Ranking four arrangements of LiH₄⁵⁺ at R = 2.5 bohr

Two electrons move in the continuum around fixed charges Z = 3, 1, 1, 1 and 1. In atomic units Ĥ is the sum of h = −∇²/2 − ΣZ/r for each electron and the Coulomb energies among the electrons and among the centres. With R = 2.5, the shapes are:
(a) Li and H(1) are the poles of a trigonal bipyramid with every edge R, and H(2), H(3) and H(4) go round its equator (C3v)
(b) H(1), H(2), H(3) and H(4) go round a square, at a distance R from Li at its centre (D4h, in the xy plane, with H(1) at (2.50, 0, 0))
(c) Li, H(2), H(3) and H(4) form a regular tetrahedron, at a distance R from H(1) at its centre (C3v)
(d) H(1), H(2), H(3) and H(4) form a regular tetrahedron, at a distance R from Li at its centre (Td)
How are their lowest singlets and triplets ordered?

Bounds are rounded outwards (lower ones down, upper ones up). Widths come from the printed bounds.

Each shape's own Coulomb energy, and certified bounds on its lowest one-electron levels, are:

shape | centres' energy | lower bounds on the levels of h
(a) | 6·1/2.5 + 3·3/2.5 + 3/4.082 ≈ 6.735 | 1a₁ −5.953, 2a₁ −3.285, 1e −2.756
(b) | 4·3/2.5 + 4·1/3.536 + 2·1/5 ≈ 6.331 | 1a₁g −6.102, 1eu −2.816, 2a₁g −2.770
(c) | 3·1/2.5 + 3/2.5 + 3·1/4.0825 + 3·3/4.0825 ≈ 5.339 | 1a₁ −5.650, 2a₁ −2.906, 1e −2.310
(d) | 4·3/2.5 + 6·1/4.082 ≈ 6.270 | 1a₁ −6.101, 1t₂ −2.749, 2a₁ −2.743

The electrons' repulsion is positive, so filling those levels gives a lower bound, called bare. Bazley's bound restores part of the repulsion, by the Cauchy–Schwarz inequality 1/r₁₂ ≥ (Q r₁₂ Q)⁻¹ on a set Q of orbital pairs. Correlated Gaussians give the upper bound. If that lies below Bazley's bound ρ on the next level of the same symmetry (or a later one, if several are treated together), their residual, weighted by the inverse kinetic energy, gives a third lower bound (Temple and Lehmann). The lowest singlet has no node and so is totally symmetric, while for other spins the lower bounds are taken over every symmetry and Gaussians are tried in the likeliest. The leading configurations' weights are uncertified. Energies below include the centres' own, unrounded. Each enclosure's width is divided by the difference between the table's highest and lowest upper bounds, and braces group overlapping enclosures.

singlet | lowest found | bare | Bazley | best enclosure | width
(a) | ¹A₁ (1a₁)² 96% | −5.172 | −3.610 | [−3.4576592, −3.4576276] | 0.0041%
(b) | ¹A₁g (1a₁g)² 96% | −5.873 | −4.298 | [−4.14962218, −4.14961801] | 0.00055%
(c) | ¹A₁ (1a₁)² 96% | −5.961 | −4.393 | [−4.2207550, −4.2207342] | 0.0027%
(d) | ¹A₁ (1a₁)² 96% | −5.933 | −4.362 | [−4.2107492, −4.2107110] | 0.0050%

So (c) < (d) < (b) < (a), with (c) the lowest of these by at least 0.0099850. Of 6 comparisons with the upper bounds, the bare bounds settle 0, Bazley's 3 and the best 6. Without the centres' energy the order is (b) < (d) < (a) < (c).

triplet | lowest found | bare | Bazley | best enclosure | width
(a) | ³A₁ 1a₁ 2a₁ 96% | −2.504 | −2.021 | [−2.0132859, −2.0132147] | 0.0094%
(b) | ³A₁g 1a₁g 2a₁g 97% | −2.587 | −2.012 | [−2.004106, −2.004002] | 0.014%
(c) | ³A₁ 1a₁ 2a₁ 95% | −3.217 | −2.783 | [−2.765650, −2.765086] | 0.074%
(d) | ³A₁ 1a₁ 2a₁ 97% | −2.581 | −2.040 | [−2.032799, −2.032357] | 0.058%

So (c) < (d) < (a) < (b), with (c) the lowest of these by at least 0.732287. Of 6 comparisons with the upper bounds, the bare bounds settle 3, Bazley's 6 and the best 6. Without the centres' energy the order is (a) < (b) < (d) < (c).